Quantum bond vibrations in an acyclic C₁₁H₁₃⁻ skeleton

In a Su–Schrieffer–Heeger model without Coulomb terms, 12 π electrons in all, each of spin ½, move on 11 carbon atoms, bonded along 1–2–3–4–5–6–7–8–9, 3–11, 5–10. The one-electron matrix h has −t on each of the 10 bonds, and each t is the coordinate of its own untruncated oscillator, with the potential (t − 1)²/κ and the quantum ω. In units of an unstrained bond's hopping, κ = 0.4 and ω = 0.1. Enclose the ground energy E, counted from the free oscillators' zero-point energy.

Bounds are rounded outwards (lower ones down, upper ones up), and both terms of a bond's energy are rounded so as to lower it. The tables' gaps come from the printed numbers.

At t = 1, det(x + h) = x(x² − 3)(x⁴ + x³ − 3x² − x + 1)(x⁴ − x³ − 3x² + x + 1). The occupied Hückel levels are −2.095, −1.732, −1.356, −0.738, −0.477, 0, which give −12.796. A Lewis structure that doubles 1–2, 3–11, 5–10, 6–7, 8–9, at t = 1.4, gives E ≤ −5·2.4 = −12.

At any geometry the electrons' energy is at least −tr|X| + μ, with X = h − μ, and tr|X| ≤ tr(A + XA⁻¹X)/2 for every matrix A > 0. That is quadratic in the t's, so H lies above a set of softened harmonic oscillators. For μ = 0 and a diagonal A, each atom adds −A/2. A bond gains −ct², with c the mean of 1/A on its two atoms, and its ground energy is −c/(1 − κc) + (ω/2)(√(1 − κc) − 1).
A = 1.8, as in McClelland's bound, gives E ≥ −11·0.9 − 10(0.7143 + 0.006) = −17.103. Better, take A = 1.3 on the four atoms with one bond, 1.8 on the five atoms with two bonds and 2.2 on the two atoms with three bonds:
two bonds of type 1–2: c = 155/234, 1 − κc = 86/117, energy −0.9012 − 0.0072
two bonds of type 1–3: c = 175/286, 1 − κc = 108/143, energy −0.8102 − 0.0066
two bonds of type 2–2: c = 5/9, 1 − κc = 7/9, energy −0.7143 − 0.006
four bonds of type 2–3: c = 50/99, 1 − κc = 79/99, energy −0.633 − 0.0054
So E ≥ −(4·1.3 + 5·1.8 + 2·2.2)/2 − 2·0.9084 − 2·0.8168 − 2·0.7203 − 4·0.6384 = −16.7446.

From above, relaxing the bonds to t = 1 + κp, with p the bond order, moves the levels to −2.57, −2.17, −1.72, −1.03, −0.71, 0, at an elastic cost of 1.811. From the unrounded levels, that determinant gives E ≤ −14.585, and mixing in states with one phonon and one electron–hole pair gives E ≤ −14.605 (30 ms). The unrounded levels' HOMO–LUMO gap goes from 0.477 to 0.706. The tables give upper minus lower bound relative to the upper bound's gain over Hückel, here 1.809. The choice A = |X|, with μ at the Fermi level, makes the inequality exact at one geometry. At the relaxed one its diagonal is 1.29, 1.68, 2.02, 1.43, 2.03, 1.57, 1.62, 1.72, 1.24, 1.06, 1.08. The first two rows are worked above, and each later bound is a separate certificate with a full matrix A.
A | E ≥ | gap
a number | −17.103 | 138%
by number of bonds | −16.7446 | 118%
|X| with every t ≈ 1.26 | −14.832 | 13%
|X| at the relaxed geometry | −14.697 | 5.1%
optimized (40 ms) | −14.694 | 4.9%

At the relaxed geometry the comparison potential touches the true one and is convex, so for classical nuclei that geometry is the global minimum (to 10⁻⁶ in energy). The optimized A leaves frequencies of 0.65, 0.66, 0.71, 0.76, 0.79, 0.80, 0.84, 0.88, 0.89, 0.90 times ω. Against the determinant it loses 0.109, 2.1% of that in the potential's minimum and 97.9% in zero-point energy, while the phonon admixture gains 0.020. Uncertified:
bonds | Hückel p | relaxed t | mean t in the lower bound
1–2 | 0.92 | 1.37 | 1.37
2–3 | 0.40 | 1.14 | 1.14
3–4 | 0.55 | 1.22 | 1.21
3–11 | 0.72 | 1.30 | 1.30
4–5 | 0.53 | 1.21 | 1.21
5–6 | 0.42 | 1.15 | 1.15
5–10 | 0.71 | 1.29 | 1.29
6–7 | 0.81 | 1.34 | 1.33
7–8 | 0.47 | 1.17 | 1.17
8–9 | 0.88 | 1.36 | 1.36

one change | range of relaxed t | E ≥, relaxed A | E ≥, optimized A | E ≤ | gap
ω = 0.03 | as above | −14.619 | −14.619 | −14.591 | 1.6%
ω = 0.3 | as above | −14.918 | −14.899 | −14.640 | 14%
ω = 0.5 | as above | −15.139 | −15.091 | −14.669 | 23%
ω = 1 | as above | −15.692 | −15.539 | −14.727 | 42%
κ = 0.1 | 1.04 to 1.09 | −13.271 | −13.271 | −13.245 | 5.8%
κ = 0.2 | 1.07 to 1.19 | −13.746 | −13.745 | −13.696 | 5.4%
κ = 0.3 | 1.11 to 1.28 | −14.221 | −14.219 | −14.150 | 5.1%
κ = 1.2 | 1.34 to 2.15 | unstable | −18.531 | −18.315 | 3.9%
κ = 1.5 | 1.39 to 2.45 | unstable | −19.995 | −19.730 | 3.8%